Density-matrix bounds for HMgGeH₃ as the orbital space grows

The model geometry is C3v, with these bond lengths in Å: Mg–Ge 2.59; Mg–H1 1.72; Ge–H2, Ge–H3, Ge–H4 1.55. Angles: Ge–Mg–H1 180°, H2–Ge–Mg 114°. H(M) is the Coulomb Hamiltonian of 10 electrons in the 5 highest filled orbitals of restricted Hartree–Fock/cc-pVDZ and the first M − 5 of their MP2 natural virtual orbitals, with 19 inner orbitals (14 a′, 5 a″) kept full. This finite model is defined by its integrals in double precision, and its lower bounds say nothing about the continuum.

Orbitals (Cs labels; main atomic weights; outer means beyond the valence shells):
1 (a′): σ(Mg–Ge, Ge–H); Ge 4s 56%, H2/H3/H4 1s 39%
2 (a′): σ(Ge–H3); Ge 4p 42%, H3 1s 38%
3 (a″): σ(Ge–H2, Ge–H4); H2/H4 1s 57%, Ge 4p 42%
4 (a′): σ(Mg–H1); H1 1s 54%, Mg 3s 34%
5 (a′): σ(Mg–Ge); Ge 4p 55%, H1 1s 19%
6 (a′): σ*(Ge–H3); Ge 4p 51%, H3 1s 24%, non-valence 10%
7 (a″): σ*(Ge–H2, Ge–H4); Ge 4p 51%, H2/H4 1s 36%, non-valence 10%
8 (a′): σ*(Mg–Ge, Mg–H1); Mg 3s 42%, Ge 4s 22%, H1 1s 16%
9 (a′): σ*(Mg–Ge, Mg–H, Ge–H); H2/H3/H4 1s 34%, Ge 4p 31%, Ge 4s 13%
10 (a′): partly outer

E(M) is its lowest singlet eigenvalue, in millihartree (mEh) from the Hartree–Fock determinant Φ, at −2277.2470 hartree. How tight are the lower bounds at M = 7, 8, 9 and 10, and does a bound for one space hold in the next?

Energy bounds are rounded outwards (lower ones down, upper ones up), and the tabulated MP2, CCSD and CCSD(T) energies towards E. The gaps and percentages that follow come from the printed numbers.

⟨H⟩ is linear in the one- and two-electron density matrices (the moments), so its minimum under conditions that every state obeys is a lower bound, here certified in interval arithmetic. The minimizing moments are called the optimum. With annihilators a, occupations n = a†a and their total N, ⟨B†B⟩ ≥ 0 for any linear combination B of monomials aa (D), a†a† (Q) or a†a (G). For aaa (T1) or a†aa (T2), the three-electron terms cancel in ⟨B†B + BB†⟩ ≥ 0. The moments are spin-invariant, and obey the sum rules ⟨X(N − 10)⟩ = ⟨XS_z⟩ = 0 for X = 1 or a†a.

The MP2 occupations of orbitals 6 to 10 are 0.018, 0.018, 0.016, 0.013, 0.0089. Full CI gives the trial states Ψ, which are numerically exact.
M | determinants | totally symmetric singlet functions | distinct moments | E ≤
7 | C(7,5)² = 441 | 106 | 365 | −17.7142
8 | C(8,5)² = 3,136 | 616 | 616 | −28.5317
9 | C(9,5)² = 15,876 | 2,744 | 990 | −46.66
10 | C(10,5)² = 63,504 | 9,996 | 1,526 | −58.05

Lower bounds, each with its gap over the correlation energy −E(M) and its seconds (– was not run):
M | DQ | DQG | DQG+T1 | DQG+T1+T2
7 | −26.94 (52%, 0.2) | −18.522 (4.6%, 0.4) | −17.973 (1.5%, 0.6) | −17.7168 (0.015%, 4.3)
8 | −59.3 (108%, 0.4) | −33.81 (18%, 0.7) | −30.69 (7.6%, 1.5) | −28.5944 (0.22%, 11)
9 | −132.2 (183%, 1.0) | −60.76 (30%, 1.8) | −51.27 (9.9%, 3.8) | –
10 | −299 (415%, 2.8) | −79.6 (37%, 3.8) | −64.25 (11%, 8.7) | –

At M = 7 (moments are uncertified), the DQG optimum violates T1, for example on orbitals 2 [σ(Ge–H3)], 3 [σ(Ge–H2, Ge–H4)], 5 [σ(Mg–Ge)], 6 [σ*(Ge–H3)] and 7 [σ*(Ge–H2, Ge–H4)]. Take B₁ = a₅↑a₂↓a₂↑, B₂ = a₅↑a₃↓a₃↑, B₃ = a₇↓a₇↑a₅↑ and B₄ = a₆↓a₆↑a₅↑ (braces are anticommutators).
rounded mean of | Ψ | DQG
{B₁†, B₁} = n₂↑n₂↓n₅↑ + (1−n₂↑)(1−n₂↓)(1−n₅↑) = 1 − n₂↑ − n₂↓ − n₅↑ + n₂↑n₂↓ + n₂↑n₅↑ + n₂↓n₅↑ | 0.98834 | 0.98842
{B₂†, B₂} = n₃↑n₃↓n₅↑ + (1−n₃↑)(1−n₃↓)(1−n₅↑) | 0.98834 | 0.98842
{B₃†, B₃} = n₅↑n₇↑n₇↓ + (1−n₅↑)(1−n₇↑)(1−n₇↓) | 0.00727 | 0.00703
{B₄†, B₄} = n₅↑n₆↑n₆↓ + (1−n₅↑)(1−n₆↑)(1−n₆↓) | 0.00727 | 0.00703
{B₁†, B₂} = [n₅↑ + (1−n₅↑)]a†₂↑a†₂↓a₃↓a₃↑ = a†₂↑a†₂↓a₃↓a₃↑ | 0.00198 | 0.00152
{B₁†, B₃} = [n₅↑ + (1−n₅↑)]a†₂↑a†₂↓a₇↓a₇↑ = a†₂↑a†₂↓a₇↓a₇↑ | −0.01758 | −0.01236
{B₁†, B₄} = [n₅↑ + (1−n₅↑)]a†₂↑a†₂↓a₆↓a₆↑ = a†₂↑a†₂↓a₆↓a₆↑ | −0.05632 | −0.06192
{B₂†, B₃} = [n₅↑ + (1−n₅↑)]a†₃↑a†₃↓a₇↓a₇↑ = a†₃↑a†₃↓a₇↓a₇↑ | −0.05632 | −0.06192
{B₂†, B₄} = [n₅↑ + (1−n₅↑)]a†₃↑a†₃↓a₆↓a₆↑ = a†₃↑a†₃↓a₆↓a₆↑ | −0.01758 | −0.01236
{B₃†, B₄} = [n₅↑ + (1−n₅↑)]a†₇↑a†₇↓a₆↓a₆↑ = a†₇↑a†₇↓a₆↓a₆↑ | 0.00448 | 0.00467
For B = B₁ − B₂ − 18B₃ + 18B₄, the last column gives ⟨B†B + BB†⟩ = 0.98842 + 0.98842 + 324×0.00703 + 324×0.00703 − 2×0.00152 + 36×0.01236 − 36×0.06192 − 36×0.06192 + 36×0.01236 − 648×0.00467 = −0.06524, against 0.99136 in Ψ. Alone, this 4×4 block gains next to nothing.

At M = 7, the DQG optimum violates T2, for example on orbitals 2 [σ(Ge–H3)], 3 [σ(Ge–H2, Ge–H4)], 5 [σ(Mg–Ge)], 6 [σ*(Ge–H3)] and 7 [σ*(Ge–H2, Ge–H4)]. Take B₁ = a†₆↓a₇↑a₂↑, B₂ = a†₆↓a₇↑a₅↑ and B₃ = a†₆↓a₆↑a₃↑.
rounded mean of | Ψ | DQG
{B₁†, B₁} = n₂↑(1−n₆↓)n₇↑ + (1−n₂↑)n₆↓(1−n₇↑) = n₆↓ − n₂↑n₆↓ + n₂↑n₇↑ − n₆↓n₇↑ | 0.01019 | 0.00980
{B₂†, B₂} = n₅↑(1−n₆↓)n₇↑ + (1−n₅↑)n₆↓(1−n₇↑) | 0.00733 | 0.00657
{B₃†, B₃} = n₃↑n₆↑(1−n₆↓) + (1−n₃↑)(1−n₆↑)n₆↓ | 0.00137 | 0.00088
{B₁†, B₂} = [(1−n₆↓)n₇↑ − n₆↓(1−n₇↑)]a†₂↑a₅↑ = −(n₆↓ − n₇↑)a†₂↑a₅↑ | 0.00272 | 0.00218
{B₁†, B₃} = [(1−n₆↓) + n₆↓]a†₂↑a†₇↑a₆↑a₃↑ = a†₂↑a†₇↑a₆↑a₃↑ | −0.00183 | −0.00270
{B₂†, B₃} = [(1−n₆↓) + n₆↓]a†₅↑a†₇↑a₆↑a₃↑ = a†₅↑a†₇↑a₆↑a₃↑ | 0.00138 | 0.00111
For B = B₁ − B₂ + 3B₃, the last column gives ⟨B†B + BB†⟩ = 0.00980 + 0.00657 + 9×0.00088 − 2×0.00218 − 6×0.00270 − 6×0.00111 = −0.00293, against 0.00515 in Ψ. Alone, this 3×3 block gives E ≥ −18.510, closing 1.5% of the gap.

At M = 8, the DQG optimum violates T1, for example on orbitals 1 [σ(Mg–Ge, Ge–H)], 2 [σ(Ge–H3)], 5 [σ(Mg–Ge)], 6 [σ*(Ge–H3)] and 8 [σ*(Mg–Ge, Mg–H1)]. Take B₁ = a₈↑a₆↑a₂↑, B₂ = a₈↑a₆↑a₁↑ and B₃ = a₈↑a₆↑a₅↑.
rounded mean of | Ψ | DQG
{B₁†, B₁} = n₂↑n₆↑n₈↑ + (1−n₂↑)(1−n₆↑)(1−n₈↑) = 1 − n₂↑ − n₆↑ − n₈↑ + n₂↑n₆↑ + n₂↑n₈↑ + n₆↑n₈↑ | 0.00133 | 0.00218
{B₂†, B₂} = n₁↑n₆↑n₈↑ + (1−n₁↑)(1−n₆↑)(1−n₈↑) | 0.00086 | 0.00206
{B₃†, B₃} = n₅↑n₆↑n₈↑ + (1−n₅↑)(1−n₆↑)(1−n₈↑) | 0.00282 | 0.00125
{B₁†, B₂} = [n₆↑n₈↑ − (1−n₆↑)(1−n₈↑)]a†₂↑a₁↑ = −(1 − n₆↑ − n₈↑)a†₂↑a₁↑ | −0.00030 | 0.00063
{B₁†, B₃} = [n₆↑n₈↑ − (1−n₆↑)(1−n₈↑)]a†₂↑a₅↑ = −(1 − n₆↑ − n₈↑)a†₂↑a₅↑ | −0.00149 | −0.00173
{B₂†, B₃} = [n₆↑n₈↑ − (1−n₆↑)(1−n₈↑)]a†₁↑a₅↑ = −(1 − n₆↑ − n₈↑)a†₁↑a₅↑ | −0.00041 | 0.00085
For B = B₁ − B₂ + B₃, the last column gives ⟨B†B + BB†⟩ = 0.00218 + 0.00206 + 0.00125 − 2×0.00063 − 2×0.00173 − 2×0.00085 = −0.00093, against 0.00345 in Ψ. Alone, this 3×3 block gains next to nothing.

At M = 8, the DQG optimum violates T2, for example on orbitals 2 [σ(Ge–H3)], 5 [σ(Mg–Ge)], 6 [σ*(Ge–H3)] and 7 [σ*(Ge–H2, Ge–H4)]. Take B₁ = a†₆↓a₇↑a₂↑, B₂ = a†₇↓a₆↑a₅↑ and B₃ = a†₇↓a₆↑a₂↑, with {B₁†, B₂} = 0.
rounded mean of | Ψ | DQG
{B₁†, B₁} = n₂↑(1−n₆↓)n₇↑ + (1−n₂↑)n₆↓(1−n₇↑) = n₆↓ − n₂↑n₆↓ + n₂↑n₇↑ − n₆↓n₇↑ | 0.01203 | 0.00860
{B₂†, B₂} = n₅↑n₆↑(1−n₇↓) + (1−n₅↑)(1−n₆↑)n₇↓ | 0.00855 | 0.00537
{B₃†, B₃} = n₂↑n₆↑(1−n₇↓) + (1−n₂↑)(1−n₆↑)n₇↓ | 0.00504 | 0.00186
{B₁†, B₃} = −[n₂↑ + (1−n₂↑)]a†₇↑a†₇↓a₆↓a₆↑ = −a†₇↑a†₇↓a₆↓a₆↑ | −0.00449 | −0.00288
{B₂†, B₃} = [n₆↑(1−n₇↓) − (1−n₆↑)n₇↓]a†₅↑a₂↑ = (n₆↑ − n₇↓)a†₅↑a₂↑ | −0.00288 | −0.00327
For B = B₁ + B₂ + 2B₃, the last column gives ⟨B†B + BB†⟩ = 0.00860 + 0.00537 + 4×0.00186 − 4×0.00288 − 4×0.00327 = −0.00319, against 0.01126 in Ψ. Alone, this 3×3 block gains next to nothing.

The best bounds enclose the fall in E at each step. The last two columns name the first trial state that lies below the smaller space's lower bound.
step | at least | at most | undercuts DQG | undercuts DQ
7 → 8 | −17.7168 − (−28.5317) = 10.8149 | −17.7142 − (−28.5944) = 10.8802 | M = 8 | M = 8
8 → 9 | −28.5944 − (−46.66) = 18.0656 | −28.5317 − (−51.27) = 22.7383 | M = 9 | none here
9 → 10 | −51.27 − (−58.05) = 6.78 | −46.66 − (−64.25) = 17.59 | none here | none here
So a bound does not carry over: the best one for M = 7, 8 or 9 is provably false in the next space.

Floating-point approximations, and the side of E(M) on which the bounds put them:
M | MP2 | CCSD | CCSD(T)
7 | −12.8 above | −17.6955 above | −17.7075 above
8 | −21.0 above | −28.425 above | −28.501 above
9 | −32.3 above | −46.27 above | −46.55 above
10 | −40.5 above | −57.35 above | −57.84 above
With all 41 virtual orbitals, MP2 gives −139.4.